Electron capture from hydrogen (n = 3) into B⁴⁺ (n = 11)

An electron in ℝ³ has H = −½Δ − 5/r_A − 1/r_B in atomic units, with A and B fixed R apart. In ξ = (r_A+r_B)/R and η = (r_B−r_A)/R, the level 13qσ of BH⁵⁺ has axial angular momentum m = 0, no node in ξ and 12 nodes in η, and 14rσ has one more in η (the names are those of the united atom). How close do their energies E come for 75 ≤ R ≤ 100?

Bounds are rounded outwards (lower ones down, upper ones up). Percentages and the tables' bounds on the gap come from the printed numbers.

A's n = 11 parabolic state with n₁ = 0, n₂ = 10 has E ≈ −0.1033 − 1/R − 33/R² − 5808/(5R³), and B's n = 3 state with n₂ = 2 has E ≈ −1/18 − 5/R − 45/R² − 360/R³. To order 1/R these uncertified curves meet at 4/(52/1089) = 83.8, and with all their terms at 84.4. Their combinations have 10 + 2 = 12 or 13 nodes in η.

With E = −2p²/R², 2r_Ar_B(H−E) is the sum of X = −∂(ξ²−1)∂ + p²(ξ²−1) − 6Rξ on ξ > 1 and Y = −∂(1−η²)∂ + p²(1−η²) − 4Rη on |η| < 1. Both levels use X's lowest eigenvalue α, with Y's 13th or 14th β. Those never coincide, so 13qσ and 14rσ can't cross. As α + β grows with p and vanishes at a level, the level is above a trial energy exactly when α + β > 0 there. On Laguerre and Legendre series, X and Y are diagonal plus a sum of squares. Dropping the squares beyond a cut gives exact floors under α and β, and zeroing the coefficients beyond it gives ceilings.
At R = 83 and p = 20.7, 13qσ has α ≤ −469.6 and β ≤ 468.8, so α + β ≤ −0.8, and 14rσ has α ≥ −470 and β ≥ 471, so α + β ≥ 1. In Y, 428.5(1−η²) − 332.0η crests at η = −0.39 with the value 492.8, 24.0 above 13qσ's β ≈ 468.8, so the electron has to tunnel from B to A.

At 83, cuts at N Laguerre and L Legendre terms give:
N | L | 13qσ | 14rσ | apart by at least | time
2 | 21 | [−0.452, −0.119] | [−0.311, −0.108] | overlap | 10 ms
3 | 24 | [−0.203, −0.123] | [−0.188, −0.115] | overlap | 10 ms
3 | 27 | [−0.147, −0.124] | [−0.127, −0.121] | overlap | 10 ms
3 | 30 | [−0.1261, −0.1244] | [−0.1240, −0.1234] | 0.0004 | 20 ms
3 | 33 | [−0.12485, −0.12473] | [−0.12373, −0.12359] | 0.001 | 30 ms
4 | 36 | [−0.12475, −0.12474] | [−0.12361, −0.12360] | 0.00113 | 30 ms

From 75 to 100 the two trade places. The last column has each one's probability (uncertified) of being on B's side of the crest in Y's potential.
R | 13qσ | 14rσ | gap ≤ | on B
75 | [−0.1332, −0.1331] | [−0.1283, −0.1282] | 0.0050 | 0.82, 0.19
77 | [−0.1308, −0.1307] | [−0.1272, −0.1271] | 0.0037 | 0.80, 0.20
81 | [−0.1265, −0.1264] | [−0.1249, −0.1248] | 0.0017 | 0.64, 0.35
83 | [−0.124745, −0.124744] | [−0.123603, −0.123602] | 0.00115 | 0.29, 0.70
85 | [−0.1236, −0.1235] | [−0.1220, −0.1219] | 0.0017 | 0.06, 0.93
90 | [−0.1216, −0.1215] | [−0.1179, −0.1178] | 0.0038 | <0.01, 0.99
100 | [−0.1186, −0.1185] | [−0.1109, −0.1108] | 0.0078 | <0.01, >0.99

A table says nothing between its rows, but the product RE falls as R grows, by the virial theorem. So on a stretch [x, y] the gap is at least (y × 14rσ's floor at y − x × 13qσ's ceiling at x)/y. For instance,
on [94, 100], (94×0.1202 − 100×0.1109)/100 ≥ 0.00208;
on [90.2, 94], (90.2×0.1214 − 94×0.1149)/94 ≥ 0.00159;
on [87.8, 90.2], (87.8×0.1223 − 90.2×0.1177)/90.2 ≥ 0.00134;
on [83.33, 83.82], (83.33×0.12451 − 83.82×0.12297)/83.82 ≥ 0.000812;
on [82.89, 83.33], (82.89×0.12482 − 83.33×0.12336)/83.33 ≥ 0.000800;
on [82.45, 82.89], (82.45×0.12515 − 82.89×0.12369)/82.89 ≥ 0.000795;
on [76.3, 78.9], (76.3×0.1315 − 78.9×0.1261)/78.9 ≥ 0.00106;
on [75, 76.3], (75×0.1331 − 76.3×0.1276)/76.3 ≥ 0.00323.
16 stretches prove a gap of at least 0.000700, 34 stretches (0.9 s) prove 0.00105, and 67 stretches (1.8 s) prove 0.00112. So the least gap is in [0.00112, 0.00115], which fixes it to 2.7%; its top end is 2.1% of hydrogen's n = 3 binding energy.

The slopes of the two series differ by 4/R² + 24/R³ − 2405/R⁴ = 0.000572 at R = 83.0. With that, Landau–Zener theory (no bound) gives even odds of capture in one passage at the radial speed π(0.00115)²/(2 ln 2 × 0.000572) = 0.0052.